Building the Kantorovich potential of three atoms on 6 sites of a face-centred cubic lattice

A finite lattice model has three atoms, at most one per site. With coordinates in units of 1/√2, the sites are A (1,0,0), B (0,1,0), C (1,2,0), D (1,1,1), E (0,2,1), F (0,1,2). The soft-core pair energy 100/(1 + r⁶/64) is rounded to w = 98, 89, 70 at squared distances r² = 1, 2, 3. The mean occupations are ρ = A 0.4, B 0.5, C 0.9, D 0.5, E 0.4, F 0.3. A plan is a mixture of configurations (lists of occupied sites) with these means, and V is the least mean repulsion of any plan. No quantum state with these occupations has less.

The pair energies are
   B  C  D  E  F
A 98 89 98 70 70
B    98 98 98 89
C       98 98 70
D          98 98
E             98

Given any potential u on the sites, call a configuration's repulsion minus its sum of u its net energy. If c is the lowest of the 20 net energies, averaging gives V ≥ c + Σ u_i ρ_i. Start from the Hartree potential Σ_{j≠i} w_ij ρ_j, rounded: u = A 227, B 242, C 194, D 245, E 244, F 224. The lowest is AEF, with c = 238 − 227 − 244 − 224 = −457, so V ≥ −457 + 673.7 = 216.7.

If every lowest configuration has at most k atoms in a set S, but ρ(S) > k, raising u on S by δ gains δ(ρ(S) − k), until a fuller configuration ties. Each step scans many sets for an S with a large gain. It lists the configurations that are lowest, then one that ties with them soonest and its present net energy.
1. S = C has ρ = 0.9 but gets none from AEF. ACF has 1 there, at 229 − 227 − 194 − 224 = −416, so δ = 41. Now u = (227, 242, 235, 245, 244, 224), c = −457, V ≥ 253.6.
2. S = BCD has ρ = 1.9 but gets at most 1 from ACF, AEF. BCF has 2 there, at 257 − 242 − 235 − 224 = −444, so δ = 13. Now u = (227, 255, 248, 258, 244, 224), c = −470, V ≥ 265.3.
3. S = E has ρ = 0.4 but gets none from ACF, BCF. ADE has 1 there, at 266 − 227 − 258 − 244 = −463, so δ = 7. Now u = (227, 255, 248, 258, 251, 224), c = −470, V ≥ 268.1.
4. S = CD has ρ = 1.4 but gets 1 from ACF, ADE, BCF, BDE. BCD has 2 there, at 294 − 255 − 248 − 258 = −467, so δ = 3. Now u = (227, 255, 251, 261, 251, 224), c = −473, V ≥ 269.3.
5. S = CE has ρ = 1.3 but gets 1 from ACF, ADE, BCD, BCF, BDE. ACE has 2 there, at 257 − 227 − 251 − 251 = −472, so δ = 1. Now u = (227, 255, 252, 261, 252, 224), c = −474, V ≥ 269.6.
6. S = CDEF has ρ = 2.1 but gets 2 from ACE, ACF, ADE, BCD, BCF, BDE. CDE has 3 there, at 294 − 252 − 261 − 252 = −471, so δ = 3. Now u = (227, 255, 255, 264, 255, 227), c = −480, V ≥ 269.9.

The lowest configurations can now be mixed into ρ, and such a plan attains the bound:
probability | configuration | repulsion | sum of u
0.3 | BCD | 98 + 98 + 98 = 294 | 774
0.2 | ACE | 89 + 70 + 98 = 257 | 737
0.2 | BCF | 98 + 89 + 70 = 257 | 737
0.1 | ACF | 89 + 70 + 70 = 229 | 709
0.1 | ADE | 98 + 70 + 98 = 266 | 746
0.1 | CDE | 98 + 98 + 98 = 294 | 774
Hence V = 0.3·294 + 0.2·257 + 0.2·257 + 0.1·229 + 0.1·266 + 0.1·294 = 269.9, which is 66.83 below the mean field, Σ_{i<j} w_ij ρ_i ρ_j = 336.73. Relative to that 66.83, the gap was 80% initially, 24% after step 1, 2.7% after step 3 and 0.45% after step 5.

An error in the potential leaves the bound valid, at this price:
change | a lowest configuration | change in c | change in Σ u_i ρ_i | loss
u_C + 5 | ACE | −5 | 4.5 | 0.5
u_C − 5 | ADE | 0 | −4.5 | 4.5
u_B + 5 | BCD | −5 | 2.5 | 2.5
u_B − 5 | ACE | 0 | −2.5 | 2.5
u_D + 5 | ADE | −5 | 2.5 | 2.5
u_D − 5 | ACE | 0 | −2.5 | 2.5
u_A + 5 | ACE | −5 | 2 | 3
u_A − 5 | BCD | 0 | −2 | 2